Effective mass along ∇z from the ground state's density, in an orthorhombic lattice with space group Pmmm

In the infinite continuum, H = −∇² + (∇²√ρ)/√ρ has ground state √ρ, where

ρ = 1 − 0.15 C₁ − 0.3 C₂ + 0.4 C₃
C₁ = cos x
C₂ = cos x cos y
C₃ = cos x cos z

The coordinates are the phases of the reciprocal basis vectors, in which ∇² = ∂x² + 1.5∂y² + 2∂z². For small k along ∇z the lowest band is φ|k|². Bound φ = m/m*, which is also a mean-field condensate's superfluid fraction at this density.

Bounds are rounded outwards (lower ones down, upper ones up). Percentages come from the printed numbers.

For periodic u, the state √ρ exp(iκ(z + u)) has energy κ²J, where J = ⟨ρ|∇(z + u)|²⟩ is a mean over the cell. The best u is exact to order κ², so φ = min J/2. Term by term, 0.15 ≤ ρ ≤ 1.85, so φ ≥ 0.15. By Cauchy–Schwarz, any conserved current also gives a lower bound. A uniform one gives φ ≥ 1/⟨1/ρ⟩ ≥ 0.90, and straight streamlines (Leggett) the mean of each line's harmonic mean, φ ≥ 0.95. At fixed z, ρ averages to 1, so no u(z) improves on φ ≤ 1.

Any u has a residual r = ∇·ρ∇(z + u), and correcting it would lower J by exactly ⟨r (−∇·ρ∇)⁻¹ r⟩. Replacing ρ there by its extremes puts the minimum between J − R/0.15 and J − R/1.85, where R = ⟨r (−∇²)⁻¹ r⟩. These seven waves are needed, with −∇²f = tf:

wave | t | mean square
f₁ = cos x sin z | 3 | 1/4
f₂ = sin z | 2 | 1/2
f₃ = cos y sin z | 3.5 | 1/4
f₄ = cos 2x sin z | 6 | 1/4
f₅ = cos 2x cos y sin z | 7.5 | 1/8
f₆ = sin 2z | 8 | 1/2
f₇ = cos 2x sin 2z | 12 | 1/4

∇z·∇C₁ = 0, ∇z·∇C₂ = 0 and ∇z·∇C₃ = −2 f₁. So u = 0 has r = −0.8 f₁ and R = 0.8²×(1/4)/3 ≈ 0.053333, giving 0.822 ≤ φ ≤ 0.986, which gains nothing from below. Next vary u in f₁.

−∇·(C₁∇f₁) = f₂ + 2 f₄
−∇·(C₂∇f₁) = f₃ + 2 f₅
−∇·(C₃∇f₁) = f₆ + (3/2) f₇

With coefficient c₁, J = 2 + 0.4 c₁ + 0.75 c₁². Near its minimum, u = −0.27 f₁ has J ≈ 1.94668 and
r = 0.01 f₁ − 0.0405 f₂ − 0.081 f₃ − 0.081 f₄ − 0.162 f₅ + 0.108 f₆ + 0.162 f₇.
Then R ≈ 0.00287 (its largest parts being 25% from f₆, 19% from f₇ and 16% from f₃), so 0.9637 ≤ φ ≤ 0.9726. The best u has the symmetry of ∇z·∇ρ, and all such waves up to a cutoff give:

symmetrized waves in u | J/2 ≤ | φ ≥ | φ ≤ | width/(1 − φ) | time
2 with t ≤ 3 | 0.9732 | 0.9649 | 0.9725 | 27% | 0.8 ms
5 with t ≤ 6 | 0.9728 | 0.9667 | 0.9723 | 20% | 18 ms
11 with t ≤ 9.5 | 0.9721 | 0.9696 | 0.9719 | 8.1% | 0.8 ms
26 with t ≤ 18 | 0.97167 | 0.97132 | 0.97164 | 1.1% | 0.9 ms
58 with t ≤ 32 | 0.971595 | 0.971567 | 0.971593 | 0.092% | 3 ms
128 with t ≤ 54.5 | 0.9715873 | 0.9715850 | 0.9715871 | 0.0074% | 20 ms
282 with t ≤ 91.5 | 0.97158667 | 0.97158655 | 0.97158666 | 0.00039% | 17 ms

So 1.02924426 ≤ m*/m ≤ 1.02924439. Second order in ρ − 1 gives 1 − 0.053333/2, which is provably too high, by about 6.1% of 1 − φ. Along ∇x, φ lies in [0.9640, 0.9641], so that direction is heavier. Along ∇y, φ lies in [0.9857, 0.9858], so that direction is lighter.

Changing the modulation gives:

ρ | second order | certified φ
1 − 0.075 C₁ − 0.15 C₂ + 0.2 C₃ | 0.9933 | [0.9932, 0.9933]
1 − 0.3 C₂ + 0.4 C₃ | 0.9733 | [0.9720, 0.9721]
1 − 0.15 C₁ + 0.4 C₃ | 0.9733 | [0.9722, 0.9723]
1 − 0.15 C₁ − 0.3 C₂ | 1 | 1